The hyperfine ground state of a copper complex with 27 nuclei

A spin 1/2, S₁, has H = Σ A S₁·I (model values, MHz) with 1 × ⁶³Cu (I = 3/2, A = 50), 4 × ¹⁴N (I = 1, A = 40), 4 × ¹H (I = 1/2, A = 30), 4 × ³¹P (I = 1/2, A = 24), 8 × ¹⁴N (I = 1, A = 12), 1 × ³⁵Cl (I = 3/2, A = 10), 1 × ³⁵Cl (I = 3/2, A = 8) and 4 × ¹H (I = 1/2, A = −4). Bound the lowest energy E₀.

Bounds are rounded outwards (lower ones down, upper ones up), term by term in the sums for δ. Errors come from the printed bounds.

E₀ is at least the sum of the minima of H's parts, and for spins a ≤ b a dot product lies between −a(b+1) and ab. Nucleus by nucleus, E₀ ≥ −50×(1/2)×(3/2 + 1) − 4×40×(1/2)×(1 + 1) − 4×30×(1/2)×(1/2 + 1) − 4×24×(1/2)×(1/2 + 1) − 8×12×(1/2)×(1 + 1) − 10×(1/2)×(3/2 + 1) − 8×(1/2)×(3/2 + 1) − 4×4×(1/2)×(1/2) = −507.

Call the groups' total spins S₂ to S₉. A star of bonds has no sign problem, so by Perron–Frobenius the ground state has each at its largest size, K = 3/2 for S₂, 4×1 = 4 for S₃, 4×1/2 = 2 for S₄, 4×1/2 = 2 for S₅, 8×1 = 8 for S₆, 3/2 for S₇, 3/2 for S₈ and 4×1/2 = 2 for S₉. Lieb–Mattis gives its total spin, S = |3/2 + 4 + 2 + 2 + 8 + 3/2 + 3/2 − 2 − 1/2| = 18. The collinear state gives E₀ ≤ −(1/2)×(50×3/2 + 40×4 + 30×2 + 24×2 + 12×8 + 10×3/2 + 8×3/2 + 4×2) = −237, and group by group E₀ ≥ −50×(1/2)×(3/2 + 1) − 40×(1/2)×(4 + 1) − 30×(1/2)×(2 + 1) − 24×(1/2)×(2 + 1) − 12×(1/2)×(8 + 1) − 10×(1/2)×(3/2 + 1) − 8×(1/2)×(3/2 + 1) − 4×(1/2)×2 = −324.

Slice the couplings into nested layers, each with one coupling to a sum of spins S(…):
  10 S₁·S₂ ≥ −10×(1/2)×(3/2 + 1) = −12.5
  10 S₁·S(2,3) ≥ −10×(1/2)×(11/2 + 1) = −32.5
  6 S₁·S(2,3,4) ≥ −6×(1/2)×(15/2 + 1) = −25.5
  12 S₁·S(2,3,4,5) ≥ −12×(1/2)×(19/2 + 1) = −63
  2 S₁·S(2…6) ≥ −2×(1/2)×(35/2 + 1) = −18.5
  2 S₁·S(2…7) ≥ −2×(1/2)×(19 + 1) = −20
  8 S₁·S(2…8) ≥ −8×(1/2)×(41/2 + 1) = −86
  −4 S₁·S₉ ≥ −4×(1/2)×2 = −4
So E₀ ≥ −262.

The negative couplings give at least −4, and the positive ones can be treated better. For spin 1/2 and A > 0 the ground state has every group up and the central spin down, mixed with single flip-flops. Its energy is −ΣAK/2 − δ, where the secular equation reads δ = Σ A²K/(2ΣAK + 2δ − A). Here 2ΣAK = 932 and A²K = 50²×3/2 = 3750, 40²×4 = 6400, 30²×2 = 1800, 24²×2 = 1152, 12²×8 = 1152, 10²×3/2 = 150, 8²×3/2 = 96. The right side falls with δ, so upper and lower bounds alternate, starting from half the largest A:
  δ ≤ 25 gives δ ≥ 3750/932 + 6400/942 + 1800/952 + 1152/958 + 1152/970 + 150/972 + 96/974 ≥ 4.02 + 6.79 + 1.89 + 1.2 + 1.18 + 0.15 + 0.09 = 15.32
  δ ≥ 15.32 gives δ ≤ 3750/912.64 + 6400/922.64 + 1800/932.64 + 1152/938.64 + 1152/950.64 + 150/952.64 + 96/954.64 ≤ 4.11 + 6.94 + 1.94 + 1.23 + 1.22 + 0.16 + 0.11 = 15.71
  δ ≤ 15.71 gives δ ≥ 3750/913.42 + 6400/923.42 + 1800/933.42 + 1152/939.42 + 1152/951.42 + 150/953.42 + 96/955.42 ≥ 4.105 + 6.93 + 1.928 + 1.226 + 1.21 + 0.157 + 0.1 = 15.656
  δ ≥ 15.656 gives δ ≤ 3750/913.312 + 6400/923.312 + 1800/933.312 + 1152/939.312 + 1152/951.312 + 150/953.312 + 96/955.312 ≤ 4.106 + 6.932 + 1.929 + 1.227 + 1.211 + 0.158 + 0.101 = 15.664
So E₀ ≥ −4 − (932/4 + 15.664) = −252.664.

From above, couple spins of sizes a and b to c (a ⊗ b → c), step by step. In a coupled state Sᵢ acts as gᵢS(X) (projection theorem), with g = 1 at first. Joining X to Y adds the energy G times the product S(X)·S(Y), where G = Σ A gᵢgⱼ over the bonds between them:
  Align S(2…6) to 35/2: g = 3/35 for spin 3/2, 4/35 for spin 2, 8/35 for spin 4 and 16/35 for spin 8.
  Align S(7,8) to 3: g = 1/2.
  S₁ with S(2…6), 1/2 ⊗ 35/2 → 17: product (306 − 0.75 − 323.75)/2 = −9.25, G = 50×(3/35) + 40×(8/35) + 30×(4/35) + 24×(4/35) + 12×(16/35) = 878/35, energy −16243/70; g scales by (0.75 − 9.25)/306 = −1/36 and 37/36.
  S(1…6) with S(7,8), 17 ⊗ 3 → 20: product (420 − 306 − 12)/2 = 51, G = 10×(−1/36)×(1/2) + 8×(−1/36)×(1/2) = −0.25, energy −12.75; g scales by (306 + 51)/420 = 17/20 and 3/20.
  S(1…8) with S₉, 20 ⊗ 2 → 18: product (342 − 420 − 6)/2 = −42, G = −4×(−17/720) = 17/180, energy −119/30.
So E₀ ≤ −16243/70 − 12.75 − 119/30 < −248.75, with S = 18.

Diagonalizing 1092 states certifies −252.599 ≤ E₀ ≤ −252.598 MHz. Measured from the upper end, and relative to the 15.598 that it gains below the collinear state, the errors are 1631% for nuclei, 458% for groups, 60% for layers, 0.42% for δ and 25% for the coupled state. At total Sᶻ = 18, ⟨Sᶻ⟩ ≈ −0.465 for S₁, 1.481 for S₂, 3.959 for S₃, 1.984 for S₄, 1.986 for S₅, 7.961 for S₆, 1.493 for S₇, 1.494 for S₈ and −1.894 for S₉, which add up to it apart from rounding.